The scattering length of the tail (r − 1)²/r⁸ outside a hard core in the s wave, bounded by its Born series

In the continuum in three dimensions, H = −∇² + g v(r) (ħ = 1, mass ½), with v(r) = (r − 1)²/r⁸ outside a hard core at r = 1, where the wavefunction vanishes. At zero energy and ℓ = 0 the radial function R approaches 1 − a/r. How tightly do N Born terms confine a at g = 2500 and g = −160, and what changes with ℓ = 1?

Bounds are rounded outwards (lower ones down, upper ones up), as is the limit on the eigenvalues x, but coefficients in formulas go to the nearest. Percentages, except shares of μ, come from the printed numbers.

Expand r R = Σ(−g)ⁿfₙ from the free solution f₀ = r − 1. Later orders are bounded and solve −fₙ₊₁″ = v fₙ with fₙ₊₁(1) = 0. Then a = 1 + m₀g − m₁g² + m₂g³ − …, with mₙ = fₙ₊₁(∞).

v f₀ = 1/r⁵ − 3/r⁶ + 3/r⁷ − 1/r⁸
f₁ = 1/105 − 1/(12r³) + 3/(20r⁴) − 1/(10r⁵) + 1/(42r⁶)
m₀ = 1/105 ≈ 0.009523810
v f₁ = 1/(105r⁶) − 2/(105r⁷) + 1/(105r⁸) − 1/(12r⁹) + 19/(60r¹⁰) − 29/(60r¹¹) + 157/(420r¹²) − 31/(210r¹³) + 1/(42r¹⁴)
f₂ = 127/3153150 − 1/(2100r⁴) + 1/(1575r⁵) − 1/(4410r⁶) + 1/(672r⁷) − 19/(4320r⁸) + 29/(5400r⁹) − 157/(46200r¹⁰) + 31/(27720r¹¹) − 1/(6552r¹²)
m₁ = 127/3153150 ≈ 0.00004027718
m₂ ≈ 1.967051×10⁻⁷, m₃ ≈ 9.779376×10⁻¹⁰, m₄ ≈ 4.876042×10⁻¹², m₅ ≈ 2.432463×10⁻¹⁴, m₆ ≈ 1.213571×10⁻¹⁶

These are moments of a positive measure μ on the eigenvalues x of the Birman–Schwinger kernel K = √v (−∇²)⁻¹ √v, and a − 1 = ∫ g dμ/(1 + gx). Here Tr K = 1/140 ≈ 0.0071429 and Tr K² = 491/18918900 ≈ 0.000025953, which exceeds each x², so 0 < x < 1/196. For g > −196, Jensen's inequality for dμ shows that 1 + (g/105)/(1 + 127g/30030) is below a for repulsion and above it for attraction. For x dμ it gives a ≤ 1 + g/105 − (127g²/3153150)/(1 + 0.00488378g). For (1 − 196x)dμ, whose mean is (m₁ − 196m₂)/(m₀ − 196m₁) ≈ 0.00105739, it gives a ≥ 1 + 0.00205547g/(1 + 0.00105739g) + 0.00746834g/(1 + g/196). With m₀m₂ − m₁² ≈ 2.5113×10⁻¹⁰, m₀m₃ − m₁m₂ ≈ 1.3910×10⁻¹² and m₁m₃ − m₂² ≈ 6.9569×10⁻¹⁶, the two-point Gauss rule sharpens the first formula to 1 + (g/105 + 0.0000124735g²)/(1 + 0.00553883g + 2.77024×10⁻⁶ g²). Decimals are shown rounded, while these formulas, the Born sums and the bounds use unrounded ones. The tables use such rules for N moments, fixing nodes at the ends of the range as needed (Radau, Lobatto), and gaps are relative to a − 1 as found by direct integration.

At g = 2500 the series diverges, its radius being below m₀/m₁ ≈ 236.5:
N | Born sum | lower | upper | gap
1 | 24.81 | 2.73 | 24.9 | 653%
2 | −226.9 | 3.05 | 6.51 | 102%
3 | 2847 | 3.76 | 5.76 | 59%
4 | −35350 | 4.16 | 5.31 | 34%
5 | 440800 | 4.19 | 4.490 | 8.8%
6 | −5498000 | 4.381 | 4.478 | 2.9%
7 | 6.857×10⁷ | 4.383 | 4.4010 | 0.53%
Direct integration (uncertified) gives 4.3973, so the upper bound has 79% of the slack at N = 4.

At g = −160 the sector has no bound state, since 160 < 196:
N | Born sum | lower | upper | gap
1 | −0.5238 | −7.30 | −0.52 | 104%
2 | −1.555 | −6.14 | −3.71 | 37%
3 | −2.361 | −5.91 | −5.24 | 10%
4 | −3.002 | −5.77 | −5.521 | 3.8%
5 | −3.513 | −5.583 | −5.53509 | 0.73%
6 | −3.921 | −5.5383 | −5.535715 | 0.040%
7 | −4.247 | −5.535790 | −5.53572923 | 0.00093%
Direct integration (uncertified) gives −5.53572955, so the four-term sum misses by 39% and the Gauss rule by 0.23%.

With ℓ = 1, R approaches r − a/r², r²R = Σ(−g)ⁿfₙ, f₀ = r³ − 1 and −fₙ₊₁″ + 2fₙ₊₁′/r = v fₙ with fₙ₊₁(1) = 0:
v f₀ = 1/r³ − 2/r⁴ + 1/r⁵ − 1/r⁶ + 2/r⁷ − 1/r⁸
f₁ = 383/3780 − 1/(4r) + 1/(5r²) − 1/(18r³) + 1/(28r⁴) − 1/(20r⁵) + 1/(54r⁶)
m₀ = 383/3780 ≈ 0.1013228
m₁ = 181939/2043241200, m₂ ≈ 1.937746×10⁻⁷, m₃ ≈ 4.651755×10⁻¹⁰
Now Tr K = 4/945 ≈ 0.0042328 and Tr K² = 2731/408648240 ≈ 6.6830×10⁻⁶, so 0 < x < 1/386. For g > −386, 1 + 0.0729433g/(1 + 0.000212800g) + 0.0283795g/(1 + g/386) ≤ a ≤ 1 + 383g/3780 − 0.0000890443g²/(1 + 0.00217616g). At g = 2500 that is 129 ≤ a ≤ 168, around the integrated 149.1, a gap of 26% instead of 59%. The Gauss rule 1 + (383g/3780 + 0.000169596g²)/(1 + 0.00255264g + 3.30857×10⁻⁷ g²) gives a ≥ 139.9. Numerically, the largest x is 1/405.4 instead of 1/200.4, and its share of μ 30% instead of 83%.